Temple and Schur bounds for Cr₅ as a 5-site fragment of the square lattice

All 5 sites are Cr³⁺ (s = 3/2). H = Σ J Sᵢ·Sⱼ over 5 bonds (model values, cm⁻¹):
J = 9 on 1–4
J = 8 on 1–2, 2–3, 2–5, 4–5
Bound E(S), the lowest energy of total spin S, and find the ground state's spin.

Bounds are rounded outwards (lower ones down, upper ones up), and the squared elements w and the terms of Schur's sum are rounded up. Errors and differences come from the printed numbers.

With S(…) summing spins, H is H₀ = 8 S(1,5)·S₄ + 8 S(1,3,4,5)·S₂ plus V = S₁·S₄ − 8 S₂·S₄. If S(1,5), S(1,4,5) and S(1,3,4,5) have spins a, b and c, H₀ has Kambe's levels ε = −4 a(a+1) + 4 b(b+1) − 4 c(c+1) + 4 S(S+1) − 30. Piece by piece,
  S₁·S₄ ≥ −(3/2)×(3/2 + 1) = −3.75
  −8 S₂·S₄ ≥ −8×(3/2)×(3/2) = −18
So V ≥ −3.75 − 18 = −21.75.

By Weyl, a sector's nth level is at least its nth ε − 21.75; ρ is this bound for n = 2. Its first Kambe state has ⟨H⟩ = η ≥ E, where each bond of V adds J × projection factors × the dot product of the groups it joins. V's squared elements w to other states follow from 6j symbols, and only nonzero ones are listed. Temple gives E ≥ η − Σw/(ρ − η) if η < ρ. The Schur complement gives E ≥ L if L < ρ and Σ w/(ε − 21.75 − L) ≤ η − L.

S = 3/2, 34 multiplets: (a, b, c) = (3, 3/2, 3) at ε = −96, (3, 5/2, 3) at −76, (3, 3/2, 2) at −72, (2, 3/2, 3) at −72, …
  η = −96 + 1×(1/2)×(−6) − 8×(−3/10)×(−6) = −113.4, and ρ = −97.75.
  To (3, 5/2, 3) at −76: w = 8²×24/25 = 61.44
  To (3, 3/2, 2) at −72: w = 8²×567/2000 = 18.144
  To (2, 3/2, 3) at −72: w = 63/80 = 0.7875
  To (3, 5/2, 2) at −52: w = 8²×3/125 = 1.536
  Temple: E ≥ −113.4 − 81.9075/15.65 ≥ −118.64, worse than Weyl's −117.75.
  Schur: L = −117.37 works, as 61.44/19.62 + 18.144/23.62 + 0.7875/23.62 + 1.536/43.62 ≤ 3.1315 + 0.7682 + 0.0334 + 0.0353 = 3.9684 ≤ 3.97.

S = 1/2, 20 multiplets: (a, b, c) = (3, 3/2, 2) at ε = −84, (2, 1/2, 2) at −72, (3, 3/2, 1) at −68, (3, 5/2, 2) at −64, …
  η = −84 + 1×(1/2)×(−6) − 8×(−3/10)×(−9/2) = −97.8, and ρ = −93.75.
  To (3, 3/2, 1) at −68: w = 8²×27/100 = 17.28
  To (3, 5/2, 2) at −64: w = 8²×189/100 = 120.96
  To (2, 3/2, 2) at −60: w = 63/80 = 0.7875
  To (3, 5/2, 1) at −48: w = 8²×3/100 = 1.92
  Temple: E ≥ −97.8 − 140.9475/4.05 ≥ −132.61, worse than Weyl's −105.75.
  Schur: L = −105.22 works, as 17.28/15.47 + 120.96/19.47 + 0.7875/23.47 + 1.92/35.47 ≤ 1.118 + 6.213 + 0.034 + 0.055 = 7.42 ≤ 7.42.

S = 5/2, 36 multiplets: (a, b, c) = (3, 5/2, 4) at ε = −88, (3, 3/2, 3) at −76, (2, 5/2, 4) at −64, (3, 7/2, 4) at −60, …
  η = −88 + 1×(1/2)×(−7/2) − 8×(1/56)×(−15/2) = −2483/28, between −88.679 and −88.678, and ρ = −97.75.
  To (3, 3/2, 3) at −76: w = 8²×27/14 < 123.5
  To (2, 5/2, 4) at −64: w = 8/5 = 1.6
  To (3, 7/2, 4) at −60: w = 8²×6075/12544 < 31
  To (3, 5/2, 3) at −56: w = 8²×81/87808 < 0.05904
  To (3, 7/2, 3) at −28: w = 8²×675/87808 < 0.492
  Temple fails, as η ≥ ρ.
  Schur: L = −105.67 works, as 123.5/7.92 + 1.6/19.92 + 31/23.92 + 0.05904/27.92 + 0.492/55.92 ≤ 15.594 + 0.081 + 1.296 + 0.003 + 0.009 = 16.983 ≤ 16.991.

Diagonalization certifies −115.26786 ≤ E(3/2) ≤ −115.26785. Errors from that upper end, relative to η − E ≈ −113.4 + 115.26785 = 1.86785, with Schur and Ritz keeping the lowest Kambe states exactly:
  Weyl: ≥ −117.75 (133%)
  Temple: ≥ −118.64 (181%)
  1 state: ≥ −117.37 (113%), ≤ −113.4 (100%)
  2 states: ≥ −115.40 (7.1%), ≤ −115.00 (14%)
  4 states: ≥ −115.329 (3.3%), ≤ −115.198 (3.7%)
  5 states: ≥ −115.329 (3.3%), ≤ −115.199 (3.7%)
  9 states: ≥ −115.281 (0.70%), ≤ −115.251 (0.90%)
  17 states: ≥ −115.26814 (0.016%), ≤ −115.26730 (0.029%)
Second-order perturbation theory, −113.4 − 61.44/20 − 18.144/24 − 0.7875/24 − 1.536/44 ≈ −117.30, is too low by 109% of η − E.

For other spins Weyl gives E(7/2) ≥ −93.75 from (3, 7/2, 5), E(9/2) ≥ −69.75 from (3, 9/2, 6), E(11/2) ≥ −25.75 from (3, 9/2, 6), and no less for the rest. So S = 3/2 is lowest, by between −105.67 + 115.26785 = 9.59785 and −97.8 + 115.26786 = 17.46786 cm⁻¹.